Two-mode Dicke model of 4 + 50 qubits

Qubits with Pauli matrices X, Y, Z form groups of N = 4 and 50, and Σₛ sums over group s. They couple to two untruncated modes through q = a + a†, q′ = b + b† and yₛ = ΣₛXᵢ/√Nₛ. In units of a's quantum,
H = a†a + 4b†b + 0.5Σ₁Zᵢ + Σ₂Zᵢ + 0.4qy₁ + 0.3qy₂ − 0.3q′y₁ + 0.2q′y₂.
Enclose the ground energy E over all spin sectors, and ⟨q²⟩.

Bounds and percentage ranges are rounded outwards (lower ends down, upper ends up), and product states' energies are rounded up. Gaps and percentage errors come from the printed numbers.

With |A|² = A†A, a†a = |a − a†|²/4 + q²/4 − 1/2, so the commuting coordinates x = (q, q′, y₁, y₂) have the potential xᵀKx/4, with K = [1, 0, 0.8, 0.6; 0, 4, −0.6, 0.4; 0.8, −0.6, 0, 0; 0.6, 0.4, 0, 0]. The qubits' splittings are Δ = 1, 2. If each group were an oscillator (Holstein–Primakoff), the squared frequencies would be the eigenvalues of diag(1, 4, 1, 2)(K + diag(0, 0, 1, 2)), so z⁴ − 22z³ + 100.92z² − 113.2z + 8.1792 = 0 and z ≈ 0.0775, 1.57, 4.16, 16.2. The unrounded roots estimate E as (Σ√z − 8)/2 − 52 ≈ −52.2031. A product state with ⟨X⟩ = 0, 0, and each mode in its best Gaussian state, gives E ≤ −52.0000. Ritz's method on 18480 permutation-symmetric states about it gives E ≤ −52.1765, a gain of C ≈ 0.177.

From below, subtract |A|²/4 for one operator A on each mode and each qubit, as if the ground state were a Gaussian in x.
For a: A = (a − a†) + 0.843q + 0.004q′ + 0.484y₁ + 0.217y₂. Its commutator leaves (0.843 − 1)/2 = −0.0785.
For b: A = 2(b − b†) + 0.009q + 1.994q′ − 0.248y₁ + 0.133y₂. Its commutator leaves (3.988 − 4)/2 = −0.006.
For a qubit of group 1: A = −icY + 1.07(X − y₁/√4) + (0.441q − 0.113q′ + 0.919y₁ − 0.023y₂)/√4. Its own X has the weight 1.07 + (0.919 − 1.07)/4 = 1.03225, so c = 1/1.03225 ≈ 0.96876 makes the commutator supply 0.5Z. In the sum over the group, Σ(X − y/√N)² = N − y² and its cross terms cancel, so the group costs 4(c² + 1.07²)/4 ≤ 2.0834.
For a qubit of group 2: A = −icY + 1.416(X − y₂/√50) + (0.306q + 0.094q′ − 0.036y₁ + 1.392y₂)/√50. Its own X has the weight 1.416 + (1.392 − 1.416)/50 = 1.41552, so c = 2/1.41552 ≈ 1.412908, and the cost is 50(c² + 1.416²)/4 ≤ 50.0171.
Let W's rows be the linear forms in x that end each A. What is left of K is
K + diag(0, 0, 1.07², 1.416²) − WᵀW = [0.001153, −0.000249, −0.000043, 0.000063; −0.000249, 0.002343, −0.000193, 0.000483; −0.000043, −0.000193, 0.003283, −0.000795; 0.000063, 0.000483, −0.000795, 0.002085].
That is positive semidefinite, with the nonzero pivots 0.0012, 0.0023, 0.0033, 0.0018, so E ≥ −0.0785 − 0.006 − 2.0834 − 50.0171 = −52.185.

With more digits, and with parts of W left out:
restriction | lower bound | gap/C | time
no x in the modes' A (adiabatic) | −54.501 | 13 | 20 ms
W diagonal | −53.211 | 5.8 | 10 ms
no q or q′ in the qubits' A | −52.347 | 0.96 | 20 ms
no y in the modes' A | −52.372 | 1.1 | 20 ms
no restriction | −52.1822 | 0.032 | 10 ms
The oscillator estimate is too low by 11% to 16% of C.

Re-optimized squares give H + 0.05q² ≥ −52.1041 and H − 0.05q² ≥ −52.2953. Subtracting E ≤ −52.1765 and dividing shows 1.448 ≤ ⟨q²⟩ ≤ 2.376 in the ground state, where a's vacuum has 1.

With one thing changed, and C taken afresh in each row:
change | product state's ⟨X⟩ | its energy | oscillator estimate | E | gap/C
mode–qubit couplings × 0.25 | 0, 0 | −52.0000000 | −52.0085422 | [−52.0085281, −52.0085230] | 6.0e-4
× 0.5 | 0, 0 | −52.000000 | −52.035871 | [−52.035579, −52.035491] | 0.0025
× 0.75 | 0, 0 | −52.00000 | −52.08930 | [−52.08701, −52.08627] | 0.0086
× 1.5 | 0.911, 0.212 | −52.847 | unstable | [−53.112, −52.978] | 1.0
× 2 | 0.987, 0.567 | −57.429 | unstable | [−57.662, −57.537] | 1.2
each N × 4 | 0, 0 | −208.0000 | −208.2031 | [−208.1960, −208.1925] | 0.018
each N × 20 | 0, 0 | −1040.0000 | −1040.2031 | [−1040.2016, −1040.2004] | 0.0060